Building a superpotential for a Coulomb potential with a Gaussian core, one function at a time

In the continuum in three dimensions, H = −½∇² + V(r) in atomic units, with V(r) = −1/r + 10e^(−r²). Bound the lowest level E with ℓ = 0 and with ℓ = 1 by factorizing H. Errors are relative to the binding energy.

Bounds are rounded outwards (lower ones down, upper ones up). Errors come from the printed numbers, unless stated otherwise.

For ℓ = 0 and any φ(r), let A = d/dr − 1/r + φ. On reduced radial functions H = ½A†A + L, where L = V + ½(φ′ + 2φ/r − φ²), so E ≥ inf L (Barta), as A†A ≥ 0. If the solution of Au = 0 has a finite norm and energy, it gives the upper bound ⟨L⟩. Maximizing inf L is a convex problem. Of 27 candidate terms, each step adds the one that does best and can be rounded and proved in interval arithmetic, with near ties going to the shorter formula. A few of the others, picked by rank, are compared with it, using unrounded and uncertified optima. The tables give each step's bounds, L at a few radii, and the time to round and prove the lower bound. Errors are measured from the middle of the node count's interval.

1. Alone, 1/√r leaves an error of 106%. Using 1/(1 + r) instead would make it 1.1 times as large, and using 1/r instead would make it 1.2 times as large. With φ = 0.5/√r, L = 0.375/r^(3/2) − 1.125/r + 10e^(−r²) ≥ −0.337, tightest at r ≈ 2.4. Here u = r exp(−√r).
2. Adding e^(−0.5r) removes 71% of the error. That gain would be 98% as large with r e^(−r), 77% with r/(1 + r²) and under 1% with 1/r. With φ = 1.7/√r − 3.2e^(−0.5r), L = 1.275/r^(3/2) − 2.445/r − 3.2e^(−0.5r)/r + 5.44e^(−0.5r)/√r + 0.8e^(−0.5r) − 5.12e^(−r) + 10e^(−r²) ≥ −0.213, tightest at r ≈ 2.3 and 6.9. Here u = r exp(−3.4√r − 6.4e^(−0.5r)).
3. Adding r e^(−r²) removes 36% of the error. That gain would be 77% as large with r e^(−0.5r), 33% with r/√(25 + r²) and under 1% with 1/r. With φ = 1.56/√r − 3.1e^(−0.5r) − 3.2r e^(−r²), L = 1.17/r^(3/2) − 2.2168/r − 3.1e^(−0.5r)/r + 4.836e^(−0.5r)/√r + 0.775e^(−0.5r) − 4.805e^(−r) + 5.2e^(−r²) + 4.992√r e^(−r²) + 3.2r²e^(−r²) − 9.92r e^(−r(0.5 + r)) − 5.12r²e^(−2r²) ≥ −0.195, tightest at r ≈ 2.6 and 6.8.

A validated node count gives −0.16325 < E < −0.16324.
step | lower | error | upper | error | L(2) | L(2.9) | L(4.4) | L(6.6) | L(10) | time
1 | −0.337 | 106% | −0.009 | 94% | −0.247 | −0.310 | −0.215 | −0.148 | −0.101 | 10 ms
2 | −0.213 | 30% | −0.099 | 39% | −0.161 | −0.186 | −0.185 | −0.212 | −0.190 | 40 ms
3 | −0.195 | 19% | −0.1541 | 5.6% | −0.054 | −0.187 | −0.173 | −0.193 | −0.171 | 70 ms

Refitting without one term multiplies the final unrounded error by 5.8 (1/√r), 4.5 (e^(−0.5r)) and 1.6 (r e^(−r²)). At step 3 the dual optimum (uncertified), the lowest-energy distribution that these terms can't rule out, puts probabilities 0.0022, 0.5261 and 0.4717 at r ≈ 0.180, 2.63 and 6.70. Its ⟨r⟩ ≈ 4.54 and ⟨V⟩ ≈ −0.256 compare with the true 4.73 and −0.224.

For ℓ = 1, L = V + ½(φ′ + 4φ/r − φ²).

1. Alone, a constant leaves an error of 17%. Using 1/(20 + r) instead would make it 1.6 times as large, and using e^(−0.05r) instead would make it 1.7 times as large. With φ = 0.5, L = 10e^(−r²) − 0.125 ≥ −0.125, tightest at r = ∞. Here u = r² exp(−0.5r).

A validated node count gives −0.1070 < E < −0.1069.
step | lower | error | upper | error | L(2) | L(3.8) | L(5.8) | L(8.7) | L(10) | time
1 | −0.125 | 17% | −0.056 | 48% | 0.058 | −0.125 | −0.125 | −0.125 | −0.125 | 4 ms

These factorizations alone put the excitation energy between 0.02 and 0.14.